Lowest level of a quantum-well structure with 100 meV barriers

In this cross-section the outer rectangles reach to infinity. The inner columns are 8, 6 and 5 nm wide, and the inner rows, from the top, 6 and 3 nm high.

  1    2   [3]   4    5
  6   [7]  [8]  [9] [10]
 11  [12] [13] [14]  15
 16  [17]  18  [19]  20

Brackets mark the well material, with V = 0 and effective mass m = 0.35. Elsewhere V = 100 meV and m = 0.4. Bound the lowest level E of −∇·c∇ + V in the plane, where c = (38.1/m) meV·nm², and its binding energy below the continuum of the quantum wells. Then bound the probabilities of some well-occupied rectangles.

Bounds, including those on the binding energy and probabilities, are rounded outwards (lower ones down, upper ones up). Gaps, binding energies and the probabilities' ranges come from the printed bounds.

In meV and nm, c = 108.9 in the well and 95.25 outside. Motion along any one column or row costs at least that line's one-dimensional lowest level ε.

line | well widths | ε ≥
column 1, 6, 11, 16 | no well | 100
column 2, 7, 12, 17 | unbounded | 0
column 3, 8, 13, 18 | unbounded | 0
column 4, 9, 14, 19 | unbounded | 0
column 5, 10, 15, 20 | 6 nm | 15.6
row 1, 2, 3, 4, 5 | 6 nm | 15.6
row 6, 7, 8, 9, 10 | unbounded | 0
row 11, 12, 13, 14, 15 | 19 nm | 2.3
row 16, 17, 18, 19, 20 | 8 nm and 5 nm | 10.2

The outermost lines put the continuum's edge between 10.2071 and 10.2072. With ε as the potential along the other axis, and the smaller c throughout, the adiabatic bound is E ≥ 1.8 by columns and 4.8 by rows. Hard walls around a 19×9 nm rectangle give E ≤ 108.9×442π²/29241 ≤ 16.3, too high to show binding.

Hersch's method gives each shared border its own number p, and adds p∫ψ² over that border to the energy on one side and −p∫ψ² on the other, which changes nothing in total. Each rectangle then separates into intervals with these Robin coefficients at their ends (c∂ψ/∂n + pψ = 0), and E is at least the lowest rectangle's level. The table gives each interval's two coefficients and its ground state, with rounded constants and coordinates measured within the rectangle, and adds up the exact levels, each rounded down.

rectangle | x ends: ground state | y ends: ground state | level ≥
1 | (open, −7): exp(0.0735x) | (−93, open): exp(−0.976y) | 100 − 0.6 − 90.9 = 8.5
2 | (7, −59): cosh(0.619x + 0.12) | (−73, open): exp(−0.766y) | 100 − 36.6 − 56.0 = 7.4
3 | (59, 66): sin(0.344(6−x) + 0.52) | (−24, open): exp(−0.220y) | 12.8 − 5.3 = 7.5
4 | (−66, 2): cosh(0.694(5−x) + 0.030) | (−66, open): exp(−0.693y) | 100 − 45.9 − 45.8 = 8.3
5 | (−2, open): exp(−0.0210x) | (−93, open): exp(−0.976y) | 100 − 0.1 − 90.9 = 9.0
6 | (open, −95): exp(0.997x) | (−4, 93): sin(0.194(6−y) + 0.20) | 100 − 94.8 + 3.5 = 8.7
7 | (95, −6): sin(0.127x + 0.14) | (3, 73): sin(0.227(6−y) + 0.33) | 1.7 + 5.6 = 7.3
8 | (6, 13): cos(0.161x − 0.33) | (10, 24): cos(0.206y − 0.42) | 2.8 + 4.6 = 7.4
9 | (−13, 27): sinh(0.0567(5−x) + 0.23) | (14, 66): sin(0.267(6−y) + 0.42) | −0.4 + 7.7 = 7.3
10 | (−27, open): exp(−0.248x) | (60, 93): sin(0.361(6−y) + 0.40) | −6.7 + 14.1 = 7.4
11 | (open, −95): exp(0.997x) | (7, 4): cos(0.193y − 0.36) | 100 − 94.8 + 3.5 = 8.7
12 | (95, 8): sin(0.209x + 0.24) | (13, −3): cos(0.158y − 0.65) | 4.7 + 2.7 = 7.4
13 | (−8, 2): cosh(0.109(6−x) + 0.17) | (72, −10): sin(0.284y + 0.41) | −1.3 + 8.7 = 7.4
14 | (−2, 70): sin(0.230(5−x) + 0.34) | (33, −14): sin(0.128y + 0.40) | 5.7 + 1.7 = 7.4
15 | (−70, open): exp(−0.735x) | (12, −60): cosh(0.648y + 0.20) | 100 − 51.5 − 40.0 = 8.5
16 | (open, −93): exp(0.976x) | (open, −7): exp(0.0735y) | 100 − 90.9 − 0.6 = 8.5
17 | (93, 58): sin(0.290x + 0.33) | (open, −13): exp(0.119y) | 9.1 − 1.6 = 7.5
18 | (−58, −53): cosh(0.622(6−x) − 1.4) | (open, −72): exp(0.756y) | 100 − 36.9 − 54.5 = 8.6
19 | (53, 93): sin(0.402(5−x) + 0.44) | (open, −33): exp(0.303y) | 17.6 − 10.1 = 7.5
20 | (−93, open): exp(−0.976x) | (open, −12): exp(0.126y) | 100 − 90.9 − 1.6 = 7.5

Hence E ≥ 7.3, set by rectangles 7 and 9. Subdividing tightens this. Each row below uses the optimal p on its grid for the lower bound, and Rayleigh–Ritz with piecewise biquadratic functions for the upper one. Those end in exponential tails.

parts per inner side | per open side | numbers p | lower | upper | gap/binding | time
1 | 1 | 31 | 7.487 | 8.894 | 62% | 9 ms
2 | 2 | 142 | 7.749 | 8.002 | 11% | 30 ms
4 | 4 | 604 | 7.869 | 7.933 | 2.8% | 70 ms
8 | 8 | 2488 | 7.910 | 7.927 | 0.75% | 0.3 s
16 | 17 | 10676 | 7.9216 | 7.9258 | 0.18% | 2.7 s

It binds by 2.2813 to 2.2856 meV (the table divides by the first), where the adiabatic bound allows 5.5 and the certificate 3.0.

Add a potential ±v where the ground state has probability P. As a trial state it gives E(±v) ≤ E ± vP, so with E ≤ 7.9258, Hersch's lower bounds on E(+v) and E(−v) confine P.

place | v | E(+v) ≥ | E(−v) ≥ | proved range of P | best trial state
8 | 1 | 8.1976 | 7.5991 | 27.1% to 32.7% | 29.9%
7 | 1 | 8.0931 | 7.7075 | 16.7% to 21.9% | 19.3%
12 | 1 | 8.0191 | 7.7908 | 9.3% to 13.5% | 11.4%
9 | 1 | 7.9998 | 7.8083 | 7.4% to 11.8% | 9.5%
the barrier | 5 | 7.9887 | 7.8264 | 1.2% to 2.0% | 1.6%